Density-matrix conditions for a seven-site cluster with 17 bonds in the Hubbard model

The seven sites have one orbital each, and the 17 bonds are 1–2–…–7, 1–3, 1–5, 1–6, 1–7, 2–6, 2–7, 3–5, 3–7, 4–6, 4–7 and 5–7. The Hamiltonian is H = −t Σ hᵢⱼ + U Σ nᵢ↑nᵢ↓, where hᵢⱼ = Σσ (c†ᵢσ cⱼσ + h.c.) hops along a bond. Here t = −1 and U = 6, so energies are in units of |t|.

We bound E₀, the lowest energy of this finite lattice model with seven electrons and any spin, by minimizing ⟨H⟩ under conditions that every two-electron density matrix obeys. The dual solutions are verified in interval arithmetic.

Bounds are rounded outwards (lower ones down, upper ones up). Gaps, gains and their percentages come from the printed numbers.

The one-electron levels are −2.244, −1.618, −1.241, −0.438, 0, 0.618 and 4.923, so seven free electrons leave an open shell, with one in the orbital at −0.438. The best determinant found gives E₀ ≤ −3.311 and a Lanczos vector of spin 1/2 over 1225 determinants gives E₀ ≤ −3.741, a correlation energy of 0.430.

Averaged over spin rotations and the four permutations of the sites that preserve H, the one- and two-electron density matrices have 245 distinct entries, which fix ⟨H⟩ and are tied by ⟨Σnᵢ⟩ = 7 and ⟨c†c(Σnᵢ − 7)⟩ = 0. Condition D asks for ⟨A†A⟩ ≥ 0 for every combination A of products cc, which gives blocks of 28 singlet and 21 triplet pairs. Alone, it lets all 21 electron pairs take the ground state of two electrons with the one-body terms divided by 6. That energy is at least −0.6336 for a singlet and −0.6437 for a triplet, so E₀ ≥ 21×(−0.6437) = −13.5177. This puts 3.50 electrons in one orbital.

Q does the same for c†c†, and G for c†c less a constant, with 49 charge and 49 spin operators. T1 and T2 ask for ⟨A†A + AA†⟩ ≥ 0 with A made of ccc or of c†cc, in which three-electron terms cancel; T2 has 343 spin-½ and 147 spin-3/2 operators. Symmetry splits the blocks further.

conditions | largest block | seconds | E₀ ≥ | gap/correlation energy
DQ | 14 | 0.05 | −5.906 | 503%
DG | 21 | 0.1 | −5.024 | 298%
DQG | 21 | 0.1 | −4.778 | 241%
DQG + T1 | 40 | 0.2 | −4.402 | 154%
DQG + T2 terms within a bond | 43 | 0.2 | −4.714 | 226%
DQG + T2 terms on any two sites | 55 | 0.2 | −4.524 | 182%
DQG + T1 + T2 | 124 | 1.3 | −4.133 | 91%
DQG at Sᶻ = ½, without the spin average | 41 | 0.8 | −4.625 | 206%

The optima found violate the missing conditions by these lowest eigenvalues, for A with a unit vector of coefficients over distinct products of spin orbitals.

optimum | Q (singlet, triplet) | G (charge, spin) | T1 (spin ½, 3/2) | T2 (spin ½, 3/2)
D | −2.5, −0.75 | −8.8, −1.8 | −2.5, −0.75 | −8.8, −1.8
DQ | imposed | −0.39, −0.49 | −0.18, −0.13 | −0.56, −0.57
DG | −0.13, −0.0042 | imposed | −0.15, −0.034 | −0.22, −0.11
DQG | imposed | imposed | −0.10, −0.046 | −0.16, −0.095
DQG + T1 | imposed | imposed | imposed | −0.038, −0.048

A most violated T2 operator at the DQG optimum has 0.4%, 52.7% and 46.9% of its weight on one, two and three sites. Of the 0.645 that T1 and T2 gain together, T1 alone brings 58% and T2 within bonds 10%. Taking one block out of DQG lowers its unrounded bound by 0.357 for G's spin block, 0.245 for Q's singlets, 0.178 for D's singlets, 0.016 for G's charge block and 0.001 for D's triplets, and by under 0.001 for Q's triplets. Some of the uncertified optimal moments compare with the symmetry-averaged trial state's as follows.

moment | DQ | DQG | all five | trial state
⟨n₁⟩ | 1.004 | 1.005 | 1.008 | 1.008
⟨n₂⟩ | 0.999 | 0.993 | 1.002 | 0.997
⟨n₃⟩ | 0.982 | 1.000 | 0.996 | 1.021
⟨n₇⟩ | 1.029 | 1.004 | 0.989 | 0.948
⟨n₁↑n₁↓⟩ | 0.053 | 0.065 | 0.079 | 0.076
⟨n₂↑n₂↓⟩ | 0.052 | 0.065 | 0.080 | 0.075
⟨n₃↑n₃↓⟩ | 0.041 | 0.060 | 0.065 | 0.077
⟨n₇↑n₇↓⟩ | 0.066 | 0.057 | 0.058 | 0.025
⟨h₁₂⟩ | −0.816 | −0.652 | −0.650 | −0.624
⟨h₁₃⟩ | −0.473 | −0.406 | −0.382 | −0.465
⟨h₁₅⟩ | −0.548 | −0.520 | −0.484 | −0.090
⟨h₁₇⟩ | −0.050 | −0.180 | −0.204 | −0.281
⟨h₂₃⟩ | −0.355 | −0.441 | −0.448 | −0.454
⟨S₁·S₂⟩ | −0.454 | −0.150 | −0.197 | −0.195
⟨S₁·S₃⟩ | −0.185 | −0.094 | −0.069 | −0.195
⟨S₁·S₅⟩ | −0.177 | −0.094 | −0.105 | 0.172
⟨S₁·S₇⟩ | 0.022 | −0.019 | 0.028 | −0.031
natural occupation 3 | 1.682 | 1.385 | 1.310 | 1.143
natural occupation 4 | 0.777 | 0.889 | 0.935 | 1.000
natural occupation 5 | 0.630 | 0.805 | 0.845 | 0.992

As the electron number N varies, the first three rungs give these lower bounds.

N | best determinant | trial spin | E₀ ≤ | DQ | DG | DQG | last gap/correlation energy
3 | −5.103 | 1/2 | −5.297 | −5.565 | −5.364 | −5.352 | 28%
4 | −5.608 | 1 | −6.321 | −6.814 | −6.449 | −6.416 | 13%
5 | −6.006 | 1/2 | −6.874 | −7.768 | −7.164 | −7.121 | 28%
6 | −5.178 | 1 | −5.757 | −7.589 | −6.711 | −6.635 | 152%
7 | −3.311 | 1/2 | −3.741 | −5.906 | −5.024 | −4.778 | 241%
8 | 0.490 | 0 | −0.434 | −2.342 | −1.949 | −1.214 | 84%
9 | 4.589 | 1/2 | 3.763 | 2.456 | 2.122 | 3.360 | 49%